A lower bound worked in full for H₂PSeH, (4e, 4o)

The model geometry is Cs, with these bond lengths in Å: P–Se 2.27; P–H1, P–H2 1.42; Se–H3 1.47. Angles: H1–P–Se 97°, H3–Se–P 93°. Dihedral: H1–P–Se–H3 133°. H is the Coulomb Hamiltonian of 4 electrons in the 4 natural orbitals of a ¹A′ CASSCF/cc-pVDZ solution, with 24 inner orbitals (18 a′, 6 a″) kept full.

Orbitals (Cs labels; main atomic weights):
1 (a′): σ(P–H); P 3p 48%, H1/H2 1s 44%
2 (a″): σ(P–H); H1/H2 1s 54%, P 3p 44%
3 (a″): σ*(P–H); P 3p 50%, H1/H2 1s 45%
4 (a′): σ*(P–H); H1/H2 1s 50%, P 3p 30%

With E_pq = Σ_σ a†_pσ a_qσ, and leaving out the constant energy of the nuclei and inner orbitals, H = Σ h_pq E_pq + ½ Σ (pq|rs)(E_pq E_rs − δ_qr E_ps). The integrals below, rounded to whole millihartrees (mEh), define this finite model, whose lower bounds say nothing about the continuum. Those not related to them by permutation symmetry are zero.
h₁₁ = −1827, h₂₂ = −1718, h₃₃ = −1085, h₄₄ = −1131, h₁₄ = 48, h₂₃ = 33
(11|11) = 470, (22|22) = 445, (33|33) = 445, (44|44) = 502, (11|22) = 437, (11|33) = 419, (11|44) = 470, (22|33) = 430, (22|44) = 448, (33|44) = 444
(12|12) = 125, (13|13) = 54, (14|14) = 87, (23|23) = 90, (24|24) = 76, (34|34) = 121
(11|14) = −10, (11|23) = −34, (12|13) = −60, (12|24) = 71, (12|34) = −112, (13|24) = −62, (13|34) = 68, (14|22) = 18, (14|23) = −68, (14|33) = 17, (14|44) = 8, (22|23) = −25, (23|33) = −14, (23|44) = −49, (24|34) = −82

Enclose its lowest singlet energy E by a trial state and a certificate short enough to check.

Energy bounds are rounded outwards (lower ones down, upper ones up), and floors on eigenvalues and the certificate's constant are rounded down. Gaps come from the printed energies.

The determinant Φ with occupations |2200⟩ has E₀ = 2h₁₁ + 2h₂₂ + (11|11) + (22|22) + 4(11|22) − 2(12|12) = −4677. These orthogonal functions have its spin:
E₃₂²Φ/2, with coupling to Φ (23|23) = 90, lies −2h₂₂ + 2h₃₃ − (22|22) + (33|33) − 4(11|22) + 4(11|33) + 2(12|12) − 2(13|13) = 1336 above it
E₄₁²Φ/2, with coupling to Φ (14|14) = 87, lies −2h₁₁ + 2h₄₄ − (11|11) + (44|44) − 4(11|22) + 4(22|44) + 2(12|12) − 2(24|24) = 1566 above it
E₃₁E₄₂Φ, with squared norm 4 and coupling to Φ 4(13|24) − 2(14|23) = −112
E₄₂²Φ/2, with coupling to Φ (24|24) = 76
E₃₁²Φ/2, with coupling to Φ (13|13) = 54
On Φ and these, H − E₀ has the lower triangle [0; 90, 1336; 87, 0, 1566; −112, 360, 360, 5930; 76, 121, 125, −24, 1439; 54, 125, 121, −24, 0, 1501]. The coefficients 1, −0.07, −0.06, 0.03, −0.04, −0.03 give E ≤ −4677 − 18.3747/1.0146 ≤ −4695.11. Full CI, which is numerically exact, gives E ≤ −4707.024, so the correlation energy E₀ − E is 30.024 mEh.

On 4 electrons, H is a sum over pairs of K = (h + h′)/3 + v, where h and h′ act on the pair's two electrons and v is their repulsion. A singlet has on average 3 singlet and 3 triplet pairs. Each costs at least K's lowest eigenvalue for its spin (the D condition). The normalized pair 11 has 2×(−1827)/3 + 470 = −748.0, and 12 has (−1827 − 1718)/3 + 437 ± 125. Here are K's blocks, as rounded lower triangles, each with a floor on its eigenvalues that was proved by exact elimination.
Singlet 11, 14, 22, 23, 33, 44: [−748.0; 8.5, −429.0; 125.0, 100.4, −700.3; −84.9, −174.0, −19.8, −414.3; 54.0, 96.2, 90.0, −4.2, −278.3; 87.0, 33.9, 76.0, −116.0, 121.0, −252.0] ≥ −873.4
Singlet 12, 13, 24, 34: [−619.7; −83.0, −497.7; 105.0, −180.0, −425.7; −130.0, 101.0, −120.0, −173.7] ≥ −678.3
Triplet 12, 13, 24, 34: [−869.7; 37.0, −605.7; 37.0, −44.0, −577.7; 6.0, 35.0, 44.0, −415.7] ≥ −881.0
Triplet 14, 23: [−603.0; −50.0, −594.3] ≥ −648.9
So E ≥ −3×873.4 − 3×881.0 = −5263.2, a gap of 1852% of the correlation energy.

Holes give the Q condition. The full shell has the Fock elements F₁₁ = −1827 + 470 + 2×437 − 125 + 2×419 − 54 + 2×470 − 87 = 1029, F₂₂ = −1718 + 445 + 2×437 − 125 + 2×430 − 90 + 2×448 − 76 = 1066, F₃₃ = −1085 + 445 + 2×419 − 54 + 2×430 − 90 + 2×444 − 121 = 1681, F₄₄ = −1131 + 502 + 2×470 − 87 + 2×448 − 76 + 2×444 − 121 = 1811, F₁₄ = −23 and F₂₃ = −30, and the energy tr(h + F) = −174. Its 4 holes have −F for h and the same repulsion, and form 3 singlet and 3 triplet pairs.
Singlet 11, 14, 22, 23, 33, 44: [−216.0; −3.3, −389.7; 125.0, 100.4, −265.7; −84.9, −174.0, −21.2, −395.7; 54.0, 96.2, 90.0, −5.7, −675.7; 87.0, 22.2, 76.0, −116.0, 121.0, −705.3] ≥ −844.6
Singlet 12, 13, 24, 34: [−136.3; −84.0, −430.3; 96.7, −180.0, −435.0; −130.0, 92.7, −121.0, −599.0] ≥ −673.6
Triplet 12, 13, 24, 34: [−386.3; 36.0, −538.3; 45.3, −44.0, −587.0; 6.0, 43.3, 43.0, −841.0] ≥ −856.2
Triplet 14, 23: [−563.7; −50.0, −575.7] ≥ −620.1
So E ≥ −174 − 3×844.6 − 3×856.2 = −5276.4, a gap of 1896%.

Subtracting squares first does better. Let γ_pq = ⟨E_pq⟩ and Γ_pq,rs = Σ_στ ⟨a†_pσ a†_qτ a_sτ a_rσ⟩ = Γ_qp,sr = Γ_rs,pq in a real state, so that ⟨H⟩ = Σ h_pq γ_pq + ½ Σ (pr|qs) Γ_pq,rs. ‖B‖² is ⟨B†B⟩ summed over any spin components, P†_pq = a†_p↑a†_q↓ + a†_q↑a†_p↓ (one term if p = q), and σ_pq = a†_p σ a_q with Pauli's matrices.
s₁ = ‖P†₁₂ − 0.7P†₁₃ + 0.69P†₂₄ − 0.11P†₃₄‖² = 3.9564 − 1.49γ₁₁ − 1.4761γ₂₂ − 0.5021γ₃₃ − 0.4882γ₄₄ − 1.534γ₁₄ + 1.5518γ₂₃ + Γ₁₂,₁₂ + Γ₁₂,₂₁ + 0.49Γ₁₃,₁₃ + 0.49Γ₁₃,₃₁ + 0.4761Γ₂₄,₂₄ + 0.4761Γ₂₄,₄₂ + 0.0121Γ₃₄,₃₄ + 0.0121Γ₃₄,₄₃ − 1.4Γ₁₂,₁₃ + 1.38Γ₁₂,₂₄ − 1.4Γ₁₂,₃₁ − 0.22Γ₁₂,₃₄ + 1.38Γ₁₂,₄₂ − 0.22Γ₁₂,₄₃ − 0.966Γ₁₃,₂₄ + 0.154Γ₁₃,₃₄ − 0.966Γ₁₃,₄₂ + 0.154Γ₁₃,₄₃ − 0.1518Γ₂₄,₃₄ − 0.1518Γ₂₄,₄₃
s₂ = ‖P†₂₂ + 0.73P†₁₁ + 0.11P†₄₄ + 0.1P†₃₃‖² = 1.555 − 0.5329γ₁₁ − γ₂₂ − 0.01γ₃₃ − 0.0121γ₄₄ + 0.26645Γ₁₁,₁₁ + 0.5Γ₂₂,₂₂ + 0.005Γ₃₃,₃₃ + 0.00605Γ₄₄,₄₄ + 0.73Γ₁₁,₂₂ + 0.073Γ₁₁,₃₃ + 0.0803Γ₁₁,₄₄ + 0.1Γ₂₂,₃₃ + 0.11Γ₂₂,₄₄ + 0.011Γ₃₃,₄₄
s₃ = ‖P†₁₃ + 0.81P†₁₂ − 0.17P†₂₄ − 0.08P†₃₄‖² = 3.3828 − 1.6561γ₁₁ − 0.685γ₂₂ − 1.0064γ₃₃ − 0.0353γ₄₄ + 0.4354γ₁₄ − 1.6472γ₂₃ + 0.6561Γ₁₂,₁₂ + 0.6561Γ₁₂,₂₁ + Γ₁₃,₁₃ + Γ₁₃,₃₁ + 0.0289Γ₂₄,₂₄ + 0.0289Γ₂₄,₄₂ + 0.0064Γ₃₄,₃₄ + 0.0064Γ₃₄,₄₃ + 1.62Γ₁₂,₁₃ − 0.2754Γ₁₂,₂₄ + 1.62Γ₁₂,₃₁ − 0.1296Γ₁₂,₃₄ − 0.2754Γ₁₂,₄₂ − 0.1296Γ₁₂,₄₃ − 0.34Γ₁₃,₂₄ − 0.16Γ₁₃,₃₄ − 0.34Γ₁₃,₄₂ − 0.16Γ₁₃,₄₃ + 0.0272Γ₂₄,₃₄ + 0.0272Γ₂₄,₄₃
s₄ = ‖P†₂₃ − 0.68P†₁₄ − 0.67P†₁₁ − 0.06P†₄₄‖² = 3.3773 − 0.9113γ₁₁ − γ₂₂ − γ₃₃ − 0.466γ₄₄ − 0.9928γ₁₄ + 0.22445Γ₁₁,₁₁ + 0.4624Γ₁₄,₁₄ + 0.4624Γ₁₄,₄₁ + Γ₂₃,₂₃ + Γ₂₃,₃₂ + 0.0018Γ₄₄,₄₄ + 0.9112Γ₁₁,₁₄ − 1.34Γ₁₁,₂₃ + 0.0402Γ₁₁,₄₄ − 1.36Γ₁₄,₂₃ − 1.36Γ₁₄,₃₂ + 0.0816Γ₁₄,₄₄ − 0.12Γ₂₃,₄₄
s₅ = ‖P†₁₄ − 0.92P†₂₃ + 0.41P†₂₂ + 0.04P†₃₃‖² = 3.8625 − γ₁₁ − 1.0145γ₂₂ − 0.848γ₃₃ − γ₄₄ + 0.828γ₂₃ + Γ₁₄,₁₄ + Γ₁₄,₄₁ + 0.08405Γ₂₂,₂₂ + 0.8464Γ₂₃,₂₃ + 0.8464Γ₂₃,₃₂ + 0.0008Γ₃₃,₃₃ + 0.82Γ₁₄,₂₂ − 1.84Γ₁₄,₂₃ − 1.84Γ₁₄,₃₂ + 0.08Γ₁₄,₃₃ − 0.7544Γ₂₂,₂₃ + 0.0164Γ₂₂,₃₃ − 0.0736Γ₂₃,₃₃
s₆ = ‖E₄₃ − 0.92E₁₂ − 0.3E₂₄ + 0.03E₁₃‖² = 0.8464γ₂₂ + 1.0009γ₃₃ + 0.09γ₄₄ − 0.0552γ₂₃ + 0.8464Γ₁₂,₂₁ + 0.0009Γ₁₃,₃₁ + 0.09Γ₂₄,₄₂ + Γ₃₄,₄₃ − 0.0552Γ₁₂,₃₁ − 1.84Γ₁₃,₂₄ + 0.06Γ₁₃,₃₄ + 0.552Γ₁₄,₂₂ − 0.018Γ₁₄,₃₂ − 0.6Γ₂₃,₄₄
s₇ = ‖σ₁₄ − σ₂₃ + 0.12σ₃₂ − 0.12σ₄₁‖² = 0.0432γ₁₁ + 0.0432γ₂₂ + 3γ₃₃ + 3γ₄₄ − 2.0288Γ₁₄,₁₄ − 1.0144Γ₁₄,₄₁ − 2.0288Γ₂₃,₂₃ − 1.0144Γ₂₃,₃₂ + 0.72Γ₁₁,₄₄ − 0.96Γ₁₂,₃₄ − 0.48Γ₁₂,₄₃ + 4.0576Γ₁₃,₂₄ + 2.0288Γ₁₃,₄₂ + 0.72Γ₂₂,₃₃
s₈ = ‖σ₂₄ − 0.84σ₁₃ − 0.1σ₄₂ + 0.08σ₃₁‖² = 0.0192γ₁₁ + 0.03γ₂₂ + 2.1168γ₃₃ + 3γ₄₄ − 1.424Γ₁₃,₁₃ − 0.712Γ₁₃,₃₁ − 2.02Γ₂₄,₂₄ − 1.01Γ₂₄,₄₂ + 0.4032Γ₁₁,₃₃ − 0.328Γ₁₂,₃₄ − 0.656Γ₁₂,₄₃ + 3.392Γ₁₄,₂₃ + 1.696Γ₁₄,₃₂ + 0.6Γ₂₂,₄₄
s₉ = ‖E₁₄ − 0.75E₂₃ + 0.13E₄₁ − 0.13E₃₂‖² = 0.0169γ₁₁ + 0.0169γ₂₂ + 0.5625γ₃₃ + γ₄₄ + 1.0169Γ₁₄,₄₁ + 0.5794Γ₂₃,₃₂ + 0.26Γ₁₁,₄₄ − 0.455Γ₁₂,₄₃ − 1.5338Γ₁₃,₄₂ + 0.195Γ₂₂,₃₃
s₁₀ = ‖E₁₃ + 0.35E₂₄ + 0.08E₄₃ + 0.01E₁₂‖² = 0.0001γ₂₂ + 1.0064γ₃₃ + 0.1225γ₄₄ + 0.02γ₂₃ + 0.0001Γ₁₂,₂₁ + Γ₁₃,₃₁ + 0.1225Γ₂₄,₄₂ + 0.0064Γ₃₄,₄₃ + 0.02Γ₁₂,₃₁ + 0.0016Γ₁₃,₂₄ + 0.16Γ₁₃,₃₄ + 0.007Γ₁₄,₂₂ + 0.7Γ₁₄,₃₂ + 0.056Γ₂₃,₄₄

In ⟨H⟩ − 96s₁ − 168.5s₂ − 18s₃ − 81s₄ − 116.3s₅ − 54s₆ − 60.9s₇ − 64.7s₈ − 41s₉ − 42s₁₀, these coefficients change:
constant: −3.9564×96 − 1.555×168.5 − 3.3828×18 − 3.3773×81 − 3.8625×116.3 ≥ −1425.5
γ₁₁: −1827 + 1.49×96 + 0.5329×168.5 + 1.6561×18 + 0.9113×81 + 116.3 − 0.0432×60.9 − 0.0192×64.7 − 0.0169×41 ≈ −1378.81
γ₂₂: −1718 + 1.4761×96 + 168.5 + 0.685×18 + 81 + 1.0145×116.3 − 0.8464×54 − 0.0432×60.9 − 0.03×64.7 − 0.0169×41 − 0.0001×42 ≈ −1247.45
γ₃₃: −1085 + 0.5021×96 + 0.01×168.5 + 1.0064×18 + 81 + 0.848×116.3 − 1.0009×54 − 3×60.9 − 2.1168×64.7 − 0.5625×41 − 1.0064×42 ≈ −1276.41
γ₄₄: −1131 + 0.4882×96 + 0.0121×168.5 + 0.0353×18 + 0.466×81 + 116.3 − 0.09×54 − 3×60.9 − 3×64.7 − 41 − 0.1225×42 ≈ −1355.22
γ₁₄: 96 + 1.534×96 − 0.4354×18 + 0.9928×81 ≈ 315.84
γ₂₃: 66 − 1.5518×96 + 1.6472×18 − 0.828×116.3 + 0.0552×54 − 0.02×42 ≈ −147.48
Γ₁₁,₁₁: 235 − 0.26645×168.5 − 0.22445×81 ≈ 171.92
Γ₁₂,₁₂: 437 − 96 − 0.6561×18 ≈ 329.19
Γ₁₂,₂₁: 125 − 96 − 0.6561×18 − 0.8464×54 − 0.0001×42 ≈ −28.52
Γ₁₃,₁₃: 419 − 0.49×96 − 18 + 1.424×64.7 ≈ 446.09
Γ₁₃,₃₁: 54 − 0.49×96 − 18 − 0.0009×54 + 0.712×64.7 − 42 ≈ −7.02
Γ₁₄,₁₄: 470 − 0.4624×81 − 116.3 + 2.0288×60.9 ≈ 439.8
Γ₁₄,₄₁: 87 − 0.4624×81 − 116.3 + 1.0144×60.9 − 1.0169×41 ≈ −46.67
Γ₂₂,₂₂: 222.5 − 0.5×168.5 − 0.08405×116.3 ≈ 128.47
Γ₂₃,₂₃: 430 − 81 − 0.8464×116.3 + 2.0288×60.9 ≈ 374.12
Γ₂₃,₃₂: 90 − 81 − 0.8464×116.3 + 1.0144×60.9 − 0.5794×41 ≈ −51.41
Γ₂₄,₂₄: 448 − 0.4761×96 − 0.0289×18 + 2.02×64.7 ≈ 532.47
Γ₂₄,₄₂: 76 − 0.4761×96 − 0.0289×18 − 0.09×54 + 1.01×64.7 − 0.1225×42 ≈ 85.12
Γ₃₃,₃₃: 222.5 − 0.005×168.5 − 0.0008×116.3 ≈ 221.56
Γ₃₄,₃₄: 444 − 0.0121×96 − 0.0064×18 ≈ 442.72
Γ₃₄,₄₃: 121 − 0.0121×96 − 0.0064×18 − 54 − 0.0064×42 ≈ 65.45
Γ₄₄,₄₄: 251 − 0.00605×168.5 − 0.0018×81 ≈ 249.83
Γ₁₁,₁₄: −20 − 0.9112×81 ≈ −93.81
Γ₁₁,₂₂: 125 − 0.73×168.5 ≈ 2
Γ₁₁,₂₃: −120 + 1.34×81 = −11.46
Γ₁₁,₃₃: 54 − 0.073×168.5 − 0.4032×64.7 ≈ 15.61
Γ₁₁,₄₄: 87 − 0.0803×168.5 − 0.0402×81 − 0.72×60.9 − 0.26×41 ≈ 15.71
Γ₁₂,₁₃: −68 + 1.4×96 − 1.62×18 = 37.24
Γ₁₂,₂₄: 142 − 1.38×96 + 0.2754×18 ≈ 14.48
Γ₁₂,₃₁: −120 + 1.4×96 − 1.62×18 + 0.0552×54 − 0.02×42 ≈ −12.62
Γ₁₂,₃₄: −124 + 0.22×96 + 0.1296×18 + 0.96×60.9 + 0.328×64.7 ≈ −20.86
Γ₁₂,₄₂: 36 − 1.38×96 + 0.2754×18 ≈ −91.52
Γ₁₂,₄₃: −136 + 0.22×96 + 0.1296×18 + 0.48×60.9 + 0.656×64.7 + 0.455×41 ≈ −22.22
Γ₁₃,₂₄: −224 + 0.966×96 + 0.34×18 + 1.84×54 − 4.0576×60.9 − 0.0016×42 ≈ −272.96
Γ₁₃,₃₄: 136 − 0.154×96 + 0.16×18 − 0.06×54 − 0.16×42 ≈ 114.14
Γ₁₃,₄₂: −136 + 0.966×96 + 0.34×18 − 2.0288×60.9 + 1.5338×41 ≈ −97.81
Γ₁₃,₄₃: 34 − 0.154×96 + 0.16×18 ≈ 22.1
Γ₁₄,₂₂: 142 − 0.82×116.3 − 0.552×54 − 0.007×42 ≈ 16.53
Γ₁₄,₂₃: −224 + 1.36×81 + 1.84×116.3 − 3.392×64.7 ≈ −119.31
Γ₁₄,₃₂: −124 + 1.36×81 + 1.84×116.3 + 0.018×54 − 1.696×64.7 − 0.7×42 ≈ 61.99
Γ₁₄,₃₃: 136 − 0.08×116.3 ≈ 126.7
Γ₁₄,₄₄: 16 − 0.0816×81 ≈ 9.39
Γ₂₂,₂₃: −50 + 0.7544×116.3 ≈ 37.74
Γ₂₂,₃₃: 90 − 0.1×168.5 − 0.0164×116.3 − 0.72×60.9 − 0.195×41 ≈ 19.4
Γ₂₂,₄₄: 76 − 0.11×168.5 − 0.6×64.7 ≈ 18.65
Γ₂₃,₃₃: −28 + 0.0736×116.3 ≈ −19.44
Γ₂₃,₄₄: −164 + 0.12×81 + 0.6×54 − 0.056×42 ≈ −124.23
Γ₂₄,₃₄: −98 + 0.1518×96 − 0.0272×18 ≈ −83.92
Γ₂₄,₄₃: −164 + 0.1518×96 − 0.0272×18 ≈ −149.92
Γ₃₃,₄₄: 121 − 0.011×168.5 ≈ 119.15
Sharing each, unrounded, among its equal moments gives new integrals, and a new K.
Singlet 11, 14, 22, 23, 33, 44: [−575.36; 8.11, −518.21; 2.00, 11.69, −574.69; −8.10, −28.66, −8.08, −518.59; 15.61, 89.59, 19.40, −48.51, −407.81; 15.71, 81.09, 18.65, −87.85, 119.15, −403.81] ≥ −577.22
Singlet 12, 13, 24, 34: [−574.75; −12.27, −446.00; 14.12, −185.39, −249.97; −21.54, 120.76, −141.50, −369.03] ≥ −576.99
Triplet 12, 13, 24, 34: [−517.71; 0.35, −431.96; 0.36, −87.57, −420.20; 0.68, −6.62, 8.42, −499.94] ≥ −517.80
Triplet 14, 23: [−424.87; −90.65, −415.76] ≥ −511.09
So E ≥ −1425.5 − 3×577.22 − 3×517.80 = −4710.56, a gap of 12%, and with the short trial state −4710.56 ≤ E ≤ −4695.11.

What each square buys, with the weights optimized afresh each time:
square | E ≥ with those up to it | E ≥ with all but it
s₁ | −4988 | −4876.3
s₂ | −4803.8 | −4952
s₃ | −4779.4 | −4720.8
s₄ | −4768.2 | −4744.1
s₅ | −4754.7 | −4744.4
s₆ | −4745.2 | −4735.5
s₇ | −4728.7 | −4735.7
s₈ | −4717.2 | −4728.5
s₉ | −4710.6 | −4717.2
s₁₀ | −4709.7 | −4710.6

A semidefinite program over all squares of aa, a†a† and a†a (DQG) certifies −4707.744 (a gap of 2.4%, in 0.02 s). Adding T1 and T2′, the sums of two squares of cubic operators whose three-electron terms cancel, gives −4707.025 (exact but for rounding).